Driven two-mode Jaynes–Cummings model with a Kerr term: which of two sectors lies lower

A doublet (σz = ±1, σ₊ = σ₋† = |↑⟩⟨↓|) couples to untruncated oscillators a and b. In units of a's quantum,
H = a†a + b†b + 0.25σz + 0.1a†²a² + 0.25(abσ₊ + a†b†σ₋) + (σ₊ + σ₋).
E₁ is the lowest energy among the states that H connects to |0,0,↓⟩ (no quanta in a, none in b), and E₂ the same for |0,1,↓⟩. Enclose E₂ − E₁.

Bounds are rounded outwards (lower ones down, upper ones up), and pivots are rounded down. Gaps come from the printed numbers.

First sector. abσ₊ annihilates |0,0,↓⟩, and σ₊ and a†b†σ₋ alternately generate |0,0,↓⟩, |0,0,↑⟩, |1,1,↓⟩, |1,1,↑⟩, |2,2,↓⟩, …. In this chain d(n) = ⟨n|H|n⟩ and β(n) = ⟨n−1|H|n⟩², counting sites from 0.
|j,j,↓⟩: d(2j) = j + j − 0.25 + 0.1j(j−1) = 0.1j² + 1.9j − 0.25, β(2j) = 0.0625j².
|j,j,↑⟩: d(2j+1) = j + j + 0.25 + 0.1j(j−1) = 0.1j² + 1.9j + 0.25, β(2j+1) = 1.
Thus d = −0.25, 0.25, 1.75, 2.25, 3.95, 4.45, 6.35, 6.85, … and β = 0, 1, 0.0625, 1, 0.25, 1, 0.5625, 1, ….

Second sector. abσ₊ annihilates |0,1,↓⟩, and σ₊ and a†b†σ₋ alternately generate |0,1,↓⟩, |0,1,↑⟩, |1,2,↓⟩, |1,2,↑⟩, |2,3,↓⟩, ….
|j,j+1,↓⟩: d(2j) = j + (j+1) − 0.25 + 0.1j(j−1) = 0.1j² + 1.9j + 0.75, β(2j) = 0.0625j(j+1).
|j,j+1,↑⟩: d(2j+1) = j + (j+1) + 0.25 + 0.1j(j−1) = 0.1j² + 1.9j + 1.25, β(2j+1) = 1.
Thus d = 0.75, 1.25, 2.75, 3.25, 4.95, 5.45, 7.35, 7.85, … and β = 0, 1, 0.125, 1, 0.375, 1, 0.75, 1, ….

In the first sector, ψ = (50, −40, 4, −1) has Σψ² = 4117 and Σdψ² = −625 + 400 + 28 + 2.25 = −194.75, and the links subtract 2(2000√1 + 160√0.0625 + 4√1) ≥ 4088, so ⟨H⟩ ≤ (−194.75 − 4088)/4117 ≤ −1.04. For any weight q > 0, a link can lower the energy by at most qψ(n)² + (β/q)ψ(n−1)², by a completed square. So H ≥ diag R, with R(n) = d(n) − q(n) − β(n+1)/q(n+1) and q(0) = 0. In the second sector, q(2j) = j+1 and q(2j+1) = 2.5 give, for n ≥ 1,
R(2j) = 0.1j² + 1.9j + 0.75 − (j+1) − 0.4 = 0.1j² + 0.9j − 0.65,
R(2j+1) = 0.1j² + 1.9j + 1.25 − 2.5 − 0.0625(j+1) = 0.1j² + 1.8375j − 1.3125.
Beyond site 3, R(n) ≥ R(4) = 1.55 ≥ x = −0.051, so there the pivots of H − x, eliminated inwards by p(n) = d(n) − x − β(n+1)/p(n+1), are at least q(n). From q(4) = 3, rounding down:
p(3): 3.301 − 0.375/3 → 3.176
p(2): 2.801 − 1/3.176 → 2.486
p(1): 1.301 − 0.125/2.486 → 1.25
p(0): 0.801 − 1/1.25 → 0.001
All are positive, so E₂ ≥ −0.051 > −1.04 ≥ E₁.

Conversely, for E₂, ψ = (50, −40, 6, −2) has Σψ² = 4140 and Σdψ² = 1875 + 2000 + 99 + 13 = 3987, and the links subtract 2(2000√1 + 240√0.125 + 12√1) ≥ 4193.7, so ⟨H⟩ ≤ (3987 − 4193.7)/4140 ≤ −0.049. For E₁, q(2j) = 2j and q(2j+1) = 3.2 give
R(2j) = 0.1j² + 1.9j − 0.25 − 2j − 0.3125 = 0.1j² − 0.1j − 0.5625,
R(2j+1) = 0.1j² + 1.9j + 0.25 − 3.2 − 0.03125(j+1) = 0.1j² + 1.86875j − 2.98125.
Beyond site 3, R(n) ≥ R(4) = −0.3625 ≥ x = −1.042, and from q(4) = 4:
p(3): 3.292 − 0.25/4 → 3.229
p(2): 2.792 − 1/3.229 → 2.482
p(1): 1.292 − 0.0625/2.482 → 1.266
p(0): 0.792 − 1/1.266 → 0.002
Hence 0.989 ≤ E₂ − E₁ ≤ −0.049 + 1.042 = 0.993.

With more digits, and the two gaps' sum relative to the splitting of about 0.990:
last site kept | E₁ | E₂ | both gaps/splitting | decided | time
1 | [−1.043, −1.030] | [−0.055, −0.030] | 0.038 | yes | 6 ms
2 | [−1.0405, −1.0393] | [−0.0509, −0.0479] | 0.0042 | yes | 7 ms
3 | [−1.040392, −1.040368] | [−0.050117, −0.050023] | 1.2e-4 | yes | 5 ms
So 0.99025 ≤ E₂ − E₁ ≤ 0.99037 from the last row, against 1 without the coupling. The last row's upper states have ⟨a†a⟩ ≈ 0.00423, ⟨b†b⟩ ≈ 0.00423 and ⟨σz⟩ ≈ −0.234, against ⟨a†a⟩ ≈ 0.00847, ⟨b†b⟩ ≈ 1.01 and ⟨σz⟩ ≈ −0.225 (uncertified).

With the couplings scaled by λ:
λ | E₂ − E₁
0.25 | [0.999, 1.000]
0.5 | [0.998, 0.999]
0.75 | [0.994, 0.995]
1 | [0.990, 0.991]
1.25 | [0.984, 0.985]
1.5 | [0.977, 0.978]
2 | [0.960, 0.961]